Handy–Bessis bounds for the potential 6/r⁸ − 1/r + r + 0.25r² + r⁶ (four dimensions, ℓ = 2)

A particle in four dimensions has H = ½p² + V(r), with V = 6/r⁸ − 1/r + r + 0.25r² + r⁶ and ħ = m = 1. Its angular momentum is ℓ = 2. Bound the lowest level of this sector, E₀.

Bounds, including derived ones, are rounded outwards (lower ones down, upper ones up). Widths come from the printed numbers.

The reduced radial function u obeys −0.5u″ + Uu = Eu, with U = 6r⁻⁸ + 4.375r⁻² − r⁻¹ + r + 0.25r² + r⁶, and vanishes at the origin faster than any power. The lowest state has no node, so μₜ = ∫rᵗu dr are the moments of a positive measure. For a test function h, (H − E)h = R with
  R = −0.5h″ + (r⁶ + 0.25r² + r − r⁻¹ + 4.375r⁻² + 6r⁻⁸ − E)h.
At E = E₀, ∫Ru dr = 0. Taking h = rᵗ for any integer t gives
  μₜ₊₆ + 0.25μₜ₊₂ + μₜ₊₁ − Eμₜ − μₜ₋₁ − 0.125(2t + 5)(2t − 7)μₜ₋₂ + 6μₜ₋₈ = 0
With μ₀ = 1, in terms of E, μ₁, μ₋₁, μ₂, μ₋₂, μ₃, μ₋₃, μ₄, μ₋₄, μ₅, μ₆ and μ₇,
  μ₋₈ = (8E − 8μ₁ + 8μ₋₁ − 2μ₂ − 35μ₋₂ − 8μ₆)/48
  μ₋₉ = (−8 − 2μ₁ + 8Eμ₋₁ + 8μ₋₂ − 27μ₋₃ − 8μ₅)/48
  μ₋₇ = (8 + 8Eμ₁ − 35μ₋₁ − 8μ₂ − 2μ₃ − 8μ₇)/48
  μ₋₁₀ = (−2 − 8μ₋₁ + 8Eμ₋₂ + 8μ₋₃ − 8μ₄ − 11μ₋₄)/48

Their Hankel matrix must be positive, also when weighted by r. Where that fails, some h has R > 0, which the integral above forbids at E₀. At E = 11,
  h = r² − 6r + 12.57 − 10.4r⁻¹ + 3r⁻²
  h″ = 2 − 20.8r⁻³ + 18r⁻⁴
  R = r⁸ − 6r⁷ + 12.57r⁶ − 10.4r⁵ + 3.25r⁴ − 0.5r³ − 13.8575r² + 74.97r − 138.545 + 78.58r⁻¹ + 32.39375r⁻² − 38.1r⁻³ + 4.125r⁻⁴ + 6r⁻⁶ − 36r⁻⁷ + 75.42r⁻⁸ − 62.4r⁻⁹ + 18r⁻¹⁰
R is positive for r > 0, with minimum 0.029 at r ≈ 1.21. As h > 0 too, the local energy E + R/h exceeds E, and E₀ > 11 (Barta).
At E = 20,
  h = r³ − 9r² + 31.66r − 55.111 + 49.9r⁻¹ − 22.5r⁻² + 4r⁻³
  h″ = 6r − 18 + 99.8r⁻³ − 135r⁻⁴ + 48r⁻⁵
  R = r⁹ − 9r⁸ + 31.66r⁷ − 55.111r⁶ + 50.15r⁵ − 23.75r⁴ − 17.085r³ + 196.88225r² − 665.461r + 1084.46 − 825.8765r⁻¹ + 162.989375r⁻² + 110.9125r⁻³ − 34.9375r⁻⁴ − 0.5r⁻⁵ − 54r⁻⁶ + 189.96r⁻⁷ − 330.666r⁻⁸ + 299.4r⁻⁹ − 135r⁻¹⁰ + 24r⁻¹¹
R is positive for r > 0, with minimum 0.0026 at r ≈ 0.961. Here h changes sign at r ≈ 0.801 and 1.72. Kept only where h < 0, so that hR < 0, the test function is a trial state of energy below E, so E₀ < 20.
At E = 15.8,
  h = r⁴ − 8.5r³ + 30.21r² − 58.49r + 67.5641 − 47.9534r⁻¹ + 20.56r⁻² − 4.9r⁻³ + 0.5r⁻⁴
  h″ = 12r² − 51r + 60.42 − 95.9068r⁻³ + 123.36r⁻⁴ − 58.8r⁻⁵ + 10r⁻⁶
  R = r¹⁰ − 8.5r⁹ + 30.21r⁸ − 58.49r⁷ + 67.8141r⁶ − 49.0784r⁵ + 3.8125r⁴ + 143.9875r³ − 511.541975r² + 937.82025r − 949.87743 + 453.54087r⁻¹ + 13.9233375r⁻² − 104.482725r⁻³ + 31.27r⁻⁴ − 43.5375r⁻⁵ + 178.4475r⁻⁶ − 350.94r⁻⁷ + 405.3846r⁻⁸ − 287.7204r⁻⁹ + 123.36r⁻¹⁰ − 29.4r⁻¹¹ + 3r⁻¹²
R is positive for r > 0, with minimum 7.8×10⁻⁴ at r ≈ 1.08. Here h changes sign at r ≈ 0.675 and 1.78, so E₀ < 15.8.
The table has the best bounds found as more moments are used, each with an exactly checked h. Diagonalization guides the search for E. The interval's width is relative to the first excitation energy in this sector, E₁ − E₀ ≈ 14.9.

moments | matrix size | E₀ | width | seconds
r⁻⁸ to r⁶ | 8 | ≥ 8.0 | — | 0.05
r⁻⁹ to r⁷ | 9 | ≥ 8.0 | — | 0.07
r⁻¹¹ to r⁹ | 11 | [13.6, 19.1] | 0.37 | 0.1
r⁻¹³ to r¹¹ | 13 | [15.08, 15.52] | 0.030 | 0.2
r⁻¹⁵ to r¹³ | 15 | [15.141, 15.179] | 0.0026 | 0.3
r⁻¹⁷ to r¹⁵ | 17 | [15.1649, 15.1681] | 2.1×10⁻⁴ | 0.4
r⁻²¹ to r¹⁹ | 21 | [15.166753, 15.1667787] | 1.7×10⁻⁶ | 0.9

With moments from r⁻¹³ to r¹¹: without the matrix weighted by r, only E₀ ≥ 11.2 is found.

E₀ is concave in the coefficient of r² in V, with slope ⟨r²⟩. The same method gives E₀ ≥ 15.008339 at 0.15 and E₀ ≥ 15.324883 at 0.35. The chords to E₀ ≤ 15.1667787 at 0.25 put ⟨r²⟩ in [1.5810, 1.5844], and diagonalization gives 1.5827.

Let E* be the lowest level for ℓ = 3. With test functions h,
  R = −0.5h″ + (r⁶ + 0.25r² + r − r⁻¹ + 7.875r⁻² + 6r⁻⁸ − E)h
  μₜ₊₆ + 0.25μₜ₊₂ + μₜ₊₁ − Eμₜ − μₜ₋₁ − 0.125(2t + 7)(2t − 9)μₜ₋₂ + 6μₜ₋₈ = 0
  μ₋₈ = (8E − 8μ₁ + 8μ₋₁ − 2μ₂ − 63μ₋₂ − 8μ₆)/48
  μ₋₉ = (−8 − 2μ₁ + 8Eμ₋₁ + 8μ₋₂ − 55μ₋₃ − 8μ₅)/48
  μ₋₇ = (8 + 8Eμ₁ − 63μ₋₁ − 8μ₂ − 2μ₃ − 8μ₇)/48
At E = 13,
  h = r² − 6r + 12.6 − 10.4r⁻¹ + 3r⁻²
  h″ = 2 − 20.8r⁻³ + 18r⁻⁴
  R = r⁸ − 6r⁷ + 12.6r⁶ − 10.4r⁵ + 3.25r⁴ − 0.5r³ − 15.85r² + 87r − 160.575 + 78.35r⁻¹ + 70.625r⁻² − 74.5r⁻³ + 14.625r⁻⁴ + 6r⁻⁶ − 36r⁻⁷ + 75.6r⁻⁸ − 62.4r⁻⁹ + 18r⁻¹⁰
R is positive for r > 0, with minimum 0.033 at r ≈ 1.24. Also h > 0, so E* > 13.
At E = 24,
  h = r³ − 9.4r² + 34.3r − 61.694 + 57.75r⁻¹ − 27r⁻² + 5r⁻³
  h″ = 6r − 18.8 + 115.5r⁻³ − 162r⁻⁴ + 60r⁻⁵
  R = r⁹ − 9.4r⁸ + 34.3r⁷ − 61.694r⁶ + 58r⁵ − 28.35r⁴ − 19.825r³ + 243.4765r² − 856.1815r + 1432.731 − 1079.9435r⁻¹ + 109.40975r⁻² + 304.03125r⁻³ − 136.625r⁻⁴ + 15.375r⁻⁵ − 56.4r⁻⁶ + 205.8r⁻⁷ − 370.164r⁻⁸ + 346.5r⁻⁹ − 162r⁻¹⁰ + 30r⁻¹¹
R is positive for r > 0, with minimum 0.027 at r ≈ 0.971. Here h changes sign at r ≈ 0.834 and 1.66, so E* < 24.
Moments from r⁻²¹ to r¹⁹ put E* in [17.545817, 17.545850], and E* − E₀ in [2.3790383, 2.3790970].